Casimir bounds for a Heisenberg magnet in a field on an open chain of seven sites

Site i has spin sᵢ and spin vector Sᵢ (ħ = 1). Enclose the lowest eigenvalue E₀ of
  (a) H = 3S₁·S₂ + 3S₂·S₃ + 3S₃·S₄ + 3S₄·S₅ + 2S₅·S₆ + 2S₆·S₇ − 5Σᵢ Sᵢᶻ, with spin 5/2 on sites 1, 2, 6 and 7; 1/2 on sites 3, 4 and 5
  (b) H = S₁·S₂ + S₂·S₃ + S₃·S₄ + S₄·S₅ + S₅·S₆ + S₆·S₇ − Σᵢ Sᵢᶻ, with spin 1/2 on sites 1, 3, 4, 5 and 7; 1 on sites 2 and 6

Bounds are rounded outwards (lower ones down, upper ones up). Percentages come from the rounded numbers as printed.

(a) Giving each term its own lowest eigenvalue, E₀ ≥ −229/2. Larger blocks can do better, and the addition of angular momenta solves some of them.

If the spins of two groups of sites add up to p ≥ q, the scalar product of their spin vectors is at least −q(p + 1). Two groups of sites whose spins add up to p and q have, at total spin S, a scalar product of at least [S(S+1) − p(p+1) − q(q+1)]/2. When a block's field μ equals one of its allowed values of S, S(S+1)/2 − μS is least there. Allowing single bonds to take shares of the field, write H as the sum of the left sides in
  2(−S₃ᶻ) ≥ −1
  3(−S₅ᶻ) ≥ −3/2
  S₁·S₂ − (S₁ + S₂)ᶻ ≥ (2 − 2·(35/4))/2 − 1 = −35/4
  2[S₁·S₂ − 2(S₁ + S₂)ᶻ] ≥ 2[(6 − 2·(35/4))/2 − 4] = −39/2
  3S₂·S₃ ≥ −3·(1/2)·(7/2) = −21/4
  3[S₃·S₄ − (S₃ + S₄)ᶻ] ≥ 3[(2 − 2·(3/4))/2 − 1] = −9/4
  S₄·S₅ ≥ −(1/2)·(3/2) = −3/4
  2[S₄·S₅ − (S₄ + S₅)ᶻ] ≥ 2[(2 − 2·(3/4))/2 − 1] = −3/2
  2S₅·S₆ ≥ −2·(1/2)·(7/2) = −7/2
  S₆·S₇ − 2(S₆ + S₇)ᶻ ≥ (6 − 2·(35/4))/2 − 4 = −39/4
  S₆·S₇ − 3(S₆ + S₇)ᶻ ≥ (12 − 2·(35/4))/2 − 9 = −47/4
The shared terms add up: −2 − 3 = −5 for S₃ᶻ; −3 − 2 = −5 for S₅ᶻ, S₄ᶻ; 1 + 2 = 3 for S₁·S₂, S₄·S₅; −1 − 2·2 = −5 for S₁ᶻ, S₂ᶻ; 1 + 1 = 2 for S₆·S₇; −1·2 − 1·3 = −5 for S₆ᶻ, S₇ᶻ. So E₀ ≥ −131/2 = −65.5.

Allowing stars (a site with some of its neighbours), write H as the sum of the left sides in
  (6/7)(−S₄ᶻ) ≥ −3/7
  S₁·S₂ − 2(S₁ + S₂)ᶻ ≥ −39/4
  2[S₃·S₄ − (S₃ + S₄)ᶻ] ≥ −3/2
  (15/7)[S₄·S₅ − (S₄ + S₅)ᶻ] ≥ (15/7)[(2 − 2·(3/4))/2 − 1] = −45/28
  (3/7)[S₆·S₇ − 2(S₆ + S₇)ᶻ] ≥ (3/7)[(6 − 2·(35/4))/2 − 4] = −117/28
  (3/7)[S₆·S₇ − 3(S₆ + S₇)ᶻ] ≥ (3/7)[(12 − 2·(35/4))/2 − 9] = −141/28
  2[S₂·(S₁ + S₃) − (3/2)(S₁ + S₂ + S₃)ᶻ] ≥ 2[(15/4 − 35/4 − 12)/2 − 9/4] = −43/2
  S₃·(S₂ + S₄) ≥ −(1/2)·4 = −2
  (6/7)S₅·(S₄ + S₆) ≥ −(6/7)·(1/2)·4 = −12/7
  (8/7)[S₆·(S₅ + S₇) − (5/2)(S₅ + S₆ + S₇)ᶻ] ≥ (8/7)[(35/4 − 35/4 − 12)/2 − 25/4] = −14
Here −6/7 − 2 − 15/7 = −5 for S₄ᶻ; 1 + 2 = 3 for S₁·S₂; −1·2 − 2·(3/2) = −5 for S₁ᶻ, S₂ᶻ; 2 + 1 = 3 for S₃·S₄, S₂·S₃; −2 − 2·(3/2) = −5 for S₃ᶻ; 15/7 + 6/7 = 3 for S₄·S₅; −15/7 − (8/7)·(5/2) = −5 for S₅ᶻ; 3/7 + 3/7 + 8/7 = 2 for S₆·S₇; −(3/7)·2 − (3/7)·3 − (8/7)·(5/2) = −5 for S₆ᶻ, S₇ᶻ; 6/7 + 8/7 = 2 for S₅·S₆. So E₀ ≥ −432/7 ≥ −61.7143.

For an upper bound, take the state with
  S₁ + S₃ (spin 3) and S₂ coupled to spin 3/2 up, with scalar product −17/2 and ⟨S₁ᶻ⟩ = 7/6, ⟨S₂ᶻ⟩ = 1/10, ⟨S₃ᶻ⟩ = 7/30
  S₆ and S₅ + S₇ (spin 3) coupled to spin 3/2 up, with scalar product −17/2 and ⟨S₅ᶻ⟩ = 7/30, ⟨S₆ᶻ⟩ = 1/10, ⟨S₇ᶻ⟩ = 7/6
  S₄ᶻ = 1/2
In a group of sites at its largest spin p, Sᵢ acts as sᵢ/p times the group's spin, and an inner bond gives sᵢsⱼ. The moments follow from a rule: if spins p and q are coupled to total spin S with Sᶻ = S, the first has the mean z component [S(S+1) + p(p+1) − q(q+1)]/(2S + 2). A bond between separate factors of the state gives ⟨Sᵢᶻ⟩⟨Sⱼᶻ⟩. This gives ⟨H⟩ = 3·(−85/12) + 3·(−17/12) + 3·(7/30)·(1/2) + 3·(1/2)·(7/30) + 2·(−17/12) + 2·(−85/12) − 5·(7/2) = −593/10 = −59.3.

Hence −61.7143 ≤ E₀ ≤ −59.3, a gap of 4.1% of the trial energy's depth below the spectrum's mean (at 0).

(b) Term by term, E₀ ≥ −10.

Allowing single bonds to take shares of the field, write H as the sum of the left sides in
  −S₇ᶻ ≥ −1/2
  (1/3)S₁·S₂ ≥ −(1/3)·(1/2)·2 = −1/3
  (2/3)[S₁·S₂ − (3/2)(S₁ + S₂)ᶻ] ≥ (2/3)[(15/4 − 3/4 − 2)/2 − 9/4] = −7/6
  S₂·S₃ ≥ −(1/2)·2 = −1
  S₃·S₄ − (S₃ + S₄)ᶻ ≥ (2 − 2·(3/4))/2 − 1 = −3/4
  S₄·S₅ ≥ −3/4
  (1/3)S₅·S₆ ≥ −1/3
  (2/3)[S₅·S₆ − (3/2)(S₅ + S₆)ᶻ] ≥ −7/6
  S₆·S₇ ≥ −1
Here 1/3 + 2/3 = 1 for S₁·S₂, S₅·S₆; −(2/3)·(3/2) = −1 for S₁ᶻ, S₂ᶻ, S₅ᶻ, S₆ᶻ. So E₀ ≥ −7.

Allowing stars, write H as the sum of the left sides in
  −S₄ᶻ ≥ −1/2
  S₂·(S₁ + S₃) − (S₁ + S₂ + S₃)ᶻ ≥ (2 − 2·2)/2 − 1 = −2
  S₄·(S₃ + S₅) ≥ −1
  S₆·(S₅ + S₇) − (S₅ + S₆ + S₇)ᶻ ≥ −2
So E₀ ≥ −11/2 = −5.5.

For an upper bound, take the state with
  S₁ + S₃ (spin 1) and S₂ + S₄ (spin 3/2) coupled to spin 1/2 up, with scalar product −5/2 and ⟨S₁ᶻ⟩ = ⟨S₃ᶻ⟩ = −1/6, ⟨S₂ᶻ⟩ = 5/9, ⟨S₄ᶻ⟩ = 5/18
  S₆ and S₅ + S₇ (spin 1) coupled to spin 0, with scalar product −2
This gives ⟨H⟩ = −5/6 − 5/6 − 5/12 − 1 − 1 − 1/2 = −55/12 ≤ −4.5833.

Hence −5.5 ≤ E₀ ≤ −4.5833, a gap of 20% of the trial energy's depth below the spectrum's mean (at 0). Numerically (uncertified) E₀ ≈ −4.8590, so the lower bound has 70% of the slack.